Bounds on the charge gap of 4-pyrone in the Hubbard model

The molecule is C₅H₄O₂, with the SMILES O=C1C=COC=C1. Its seven heavy atoms, numbered in that order, have one π orbital each, and the seven bonds are 1–2–…–7 and 2–7. The Hamiltonian is H = −t Σ hᵢⱼ + Σ εᵢnᵢ + U Σ nᵢ↑nᵢ↓, where hᵢⱼ = Σσ (c†ᵢσ cⱼσ + h.c.) hops along a bond. Here t = 1 and U = 1.5, so energies are in units of t. The site energy εᵢ is −1 on oxygen 1, −2.75 on oxygen 5, and 0 elsewhere.

E(N) is the lowest energy of this finite lattice model with N π electrons and any spin. We bound Δ = E(9) + E(7) − 2E(8), the model's ionization energy less its electron affinity.

Bounds are rounded outwards (lower ones down, upper ones up). Differences and percentages come from the printed numbers.

The Hückel levels are −3.4074, −2.0445, −1, −0.8307, 0.6051, 1 and 1.9276, so eight free electrons close a shell below a gap of 1.4358. Atom by atom, the frontier orbitals are (0.71, −0.12, −0.41, −0.22, 0.23, −0.22, −0.41) at −0.8307 and (0.32, −0.52, −0.005, 0.52, −0.31, 0.52, −0.005) at 0.6051.

energy | N = 7 | N = 8 | N = 9 | second difference
free electrons | −13.7345 | −14.5652 | −13.9601 | 1.4358
least interaction energy | 0 | 1.5 | 3 | 0
best determinant found (upper bounds) | −11.028 | −10.789 | −9.430 | 1.120
Lanczos vector (upper bounds) | −11.215 | −11.005 | −9.615 | 1.180

The Lanczos vectors have spins 1/2, 0 and 1/2. To prove Δ > 0, lower bounds on E(7) and E(9) must add up to more than 2×(−11.005) = −22.010. For each N we minimize ⟨H⟩ over moments for which ⟨A†B⟩ is a positive semidefinite matrix and ⟨A†(Σnᵢ − N)⟩ = 0, averaging over the symmetry (3↔7, 4↔6), and verify the dual solution in interval arithmetic. For N = 7 and 9 every multiplet has a member with total Sᶻ = ½, so that is fixed too. Rung 0 draws A and B from 1, cᵢσ, nᵢ, nᵢ↑nᵢ↓, cᵢ↑cᵢ↓ and the spins Sᵢ, and each later rung adds a family, all together with adjoints, spin-rotated images and i ↔ j.

rung | added | most moments | seconds | E(7) ≥ | E(8) ≥ | E(9) ≥ | Δ ≥ | Δ ≤
0 | – | 178 | 0.3 | −12.764 | −12.730 | −10.961 | −1.715 | 4.630
1 | nᵢ↓cᵢ↑ on the 7 atoms | 252 | 0.4 | −11.375 | −11.113 | −9.784 | 0.851 | 1.396
2 | Sᶻᵢcⱼ↑ + S⁻ᵢcⱼ↓ on the 7 bonds | 491 | 1.2 | −11.275 | −11.047 | −9.673 | 1.062 | 1.264
3 | Sᶻᵢcₖ↑ + S⁻ᵢcₖ↓ on the 8 pairs i, k two bonds apart | 950 | 4.0 | −11.252 | −11.027 | −9.648 | 1.110 | 1.224
4 | nᵢcⱼ↑ on the 7 bonds | 1413 | 12 | −11.241 | −11.021 | −9.635 | 1.134 | 1.212
5 | c†ᵢσ cⱼσ′ and cᵢσ cⱼσ′ on the 7 bonds | 1648 | 20 | −11.240 | −11.020 | −9.634 | 1.136 | 1.210
6 | c†ⱼ↓cᵢ↑cᵢ↓ on the 7 bonds | 2178 | 31 | −11.228 | −11.012 | −9.624 | 1.158 | 1.194

Rung 1 is the first to prove Δ > 0. By the last, eight electrons are favoured over both 7 and 9 for every chemical potential between −11.005 + 11.228 = 0.223 and −9.624 + 11.005 = 1.381. Rung 4 shows that the determinants' 1.120 is too low. The last brackets on the three energies are 0.013, 0.007 and 0.009 wide, which makes that on Δ 0.036 wide, or 3.1% of the trial states' |Δ|.

Rung 6 gives these bounds when it is told less about the sector.

rung 6 with | E(7) ≥ | E(8) ≥ | E(9) ≥ | Δ ≥ | Δ ≤
no condition on Sᶻ | −11.244 | −11.012 | −9.648 | 1.118 | 1.194
only ⟨Σnᵢ⟩ = N | −11.244 | −11.012 | −9.649 | 1.117 | 1.194

These are some of the last rung's uncertified moments, with the symmetry-averaged trial states' in brackets.

moment | N = 7 | N = 8 | N = 9
⟨n₁⟩ | 1.094 (1.093) | 1.524 (1.526) | 1.741 (1.742)
⟨n₂⟩ | 0.851 (0.851) | 0.893 (0.891) | 1.098 (1.098)
⟨n₃⟩ | 0.918 (0.919) | 1.038 (1.038) | 1.088 (1.088)
⟨n₄⟩ | 0.799 (0.798) | 0.889 (0.888) | 1.068 (1.067)
⟨n₅⟩ | 1.621 (1.623) | 1.729 (1.730) | 1.848 (1.851)
Σ⟨nᵢ↑nᵢ↓⟩ | 1.482 (1.500) | 2.165 (2.176) | 2.729 (2.741)